Partition function of an Ising spin glass on a wheel of 12 spokes

Spins σ = ±1 on sites a to m have H = −ΣJσσ′ over 24 bonds.
J = 1: ac, bc, bm, cd, de, kl
J = −1: ab, ad, ae, aj, al, am, ef, hi, ij, jk
J = 3: af, ag, ah, gh, lm
J = −3: ai, ak, fg
Bound ln Z at kT = 4.

Bounds are rounded outwards (lower ones down, upper ones up), and the gaps between them come from the printed numbers.

As a trial state, keep only the tree ad, ae, af, ah, ai, ak, al, bc, bm, gh, jk, lm. Correlations multiply along it, with t₁ = tanh(1/4) = 0.2449 and t₃ = tanh(3/4) = 0.6351, so the other bonds' J⟨σσ⟩ are: ab via lm, t₁²t₃; ac via lmb, −t₁³t₃; ag via h, 3t₃²; aj via k, −t₁t₃; am via l, t₁t₃; cd via bmla, t₁⁴t₃; de via a, t₁²; ef via a, t₁t₃; fg via ah, −3t₃³; hi via a, t₃²; ij via ak, t₁t₃²; kl via a, t₁t₃. Gibbs–Bogoliubov adds (t₁² + 2t₁t₃ + 4t₃² + t₁²t₃ + t₁t₃² − 3t₃³ − t₁³t₃ + t₁⁴t₃)/T to 13 ln 2 + 6 ln cosh(1/4) + 6 ln cosh(3/4), so ln Z ≥ 11.082. Retuning the tree's correlations gives 11.293, with af moving most, to 0.28.

If a random tree contains each bond with probability ρ, then H is the mean of tree models with couplings J/ρ, and convexity bounds ln Z from above. With the two trees
ac, ad, af, ag, aj, ak, am, bc, ef, hi, ij, lm
ab, ae, ah, ai, al, bm, cd, de, fg, gh, jk, kl
equally likely, ln Z ≤ 13 ln 2 + 8 ln cosh(1/2) + 4 ln cosh(3/2) ≤ 13.394. Weighting all spanning trees by Π|J| makes ρ = |J| times the effective resistance: it runs from about 0.33 on hi to about 0.78 on lm. The unrounded values give 13.137.

Any n sites can hold Σρ ≤ n − 1, and within that limit the best ρ evens out |J|/ρ. Taking the densest part each time, and then contracting it, gives the bonds among a, f, g, h, with Σ|J| = 15 for three tree bonds; then ai, hi, with Σ|J| = 4 for one tree bond; then aj, ak, al, am, ij, jk, kl, lm, with Σ|J| = 12 for four tree bonds; then the rest, with Σ|J| = 9 for four tree bonds. So ln Z ≤ 13 ln 2 + 3 ln cosh(5/4) + ln cosh(1) + 4 ln cosh(3/4) + 4 ln cosh(9/16) ≤ 12.987, whatever the signs.

Splitting Z by the relative signs of some spins merges them into one, which feels the sum of their fields. Each line bounds one branch's ln Z with its own best ρ, after any constant ΣJσσ′/T among the merged spins.
a = g: field −b + c − d − e + 6h − 3i − j − 3k − l − m; 3/4 + 12 ln 2 + ln cosh(3/2) + ln cosh(1) + 4 ln cosh(3/4) + 4 ln cosh(1/2) + ln cosh(1/4) ≤ 11.902
a = −g: field −b + c − d − e + 6f − 3i − j − 3k − l − m; −3/4 + 12 ln 2 + ln cosh(3/2) + 5 ln cosh(3/4) + 4 ln cosh(9/16) + ln cosh(1/4) ≤ 10.348
a = g = k: field −b + c − d − e + 6h − 3i − 2j − m; 11 ln 2 + ln cosh(3/2) + ln cosh(1) + 2 ln cosh(3/4) + 5 ln cosh(9/20) + ln cosh(1/4) ≤ 9.9514
a = g = −k: field −b + c − d − e + 6h − 3i − 2l − m; 3/2 + 11 ln 2 + ln cosh(3/2) + ln cosh(1) + 2 ln cosh(3/4) + 4 ln cosh(1/2) + 2 ln cosh(1/4) ≤ 11.4727
a = −g = k: field −b + c − d − e + 6f − 3i − 2j − m; −3/2 + 11 ln 2 + ln cosh(3/2) + 3 ln cosh(3/4) + 5 ln cosh(1/2) + ln cosh(1/4) ≤ 8.3864
a = −g = −k: field −b + c − d − e + 6f − 3i − 2l − m; 11 ln 2 + ln cosh(3/2) + 3 ln cosh(3/4) + 4 ln cosh(9/16) + 2 ln cosh(1/4) ≤ 9.9188
The table sums Z over these branches and those of further splits, giving each its own retuned tree for the lower bound. The spins are picked greedily for the upper bound, in an untimed search. Gaps are relative to ln Z − 13 ln 2, which by enumeration is 2.551.
spins merged | ln Z ≥ | ln Z ≤ | gap | time
ag | 11.420 | 12.094 | 26% | 0.1 s
agk | 11.462 | 11.862 | 16% | 0.2 s
agkc | 11.526 | 11.676 | 5.9% | 0.3 s
agkcm | 11.547 | 11.623 | 3.0% | 0.6 s
agkcmi | 11.551 | 11.579 | 1.1% | 0.8 s
agkcmie | 11.561 | 11.562 | 0.039% | 0.2 s

Of twelve rings of 3 bonds, abc, acd, afg, aij and ajk are frustrated; of twelve rings of 4 bonds, acbm, acde, aefg, afgh, ahij and ajkl are frustrated. Enumeration gives the levels −30 (×2), −28 (×6), −26 (×14), −24 (×32), … and ln Z = 11.562. Bethe's choice ρ = 1 gives 11.572, which the bounds already show to be too high. At other temperatures, without branching, ln Z is bounded as follows.
T | tree ≥ | exact | reweighted ≤
16 | 9.13 | 9.18 | 9.30
8 | 9.55 | 9.70 | 10.12
2 | 17.09 | 17.26 | 21.33
1 | 31.11 | 31.15 | 40.75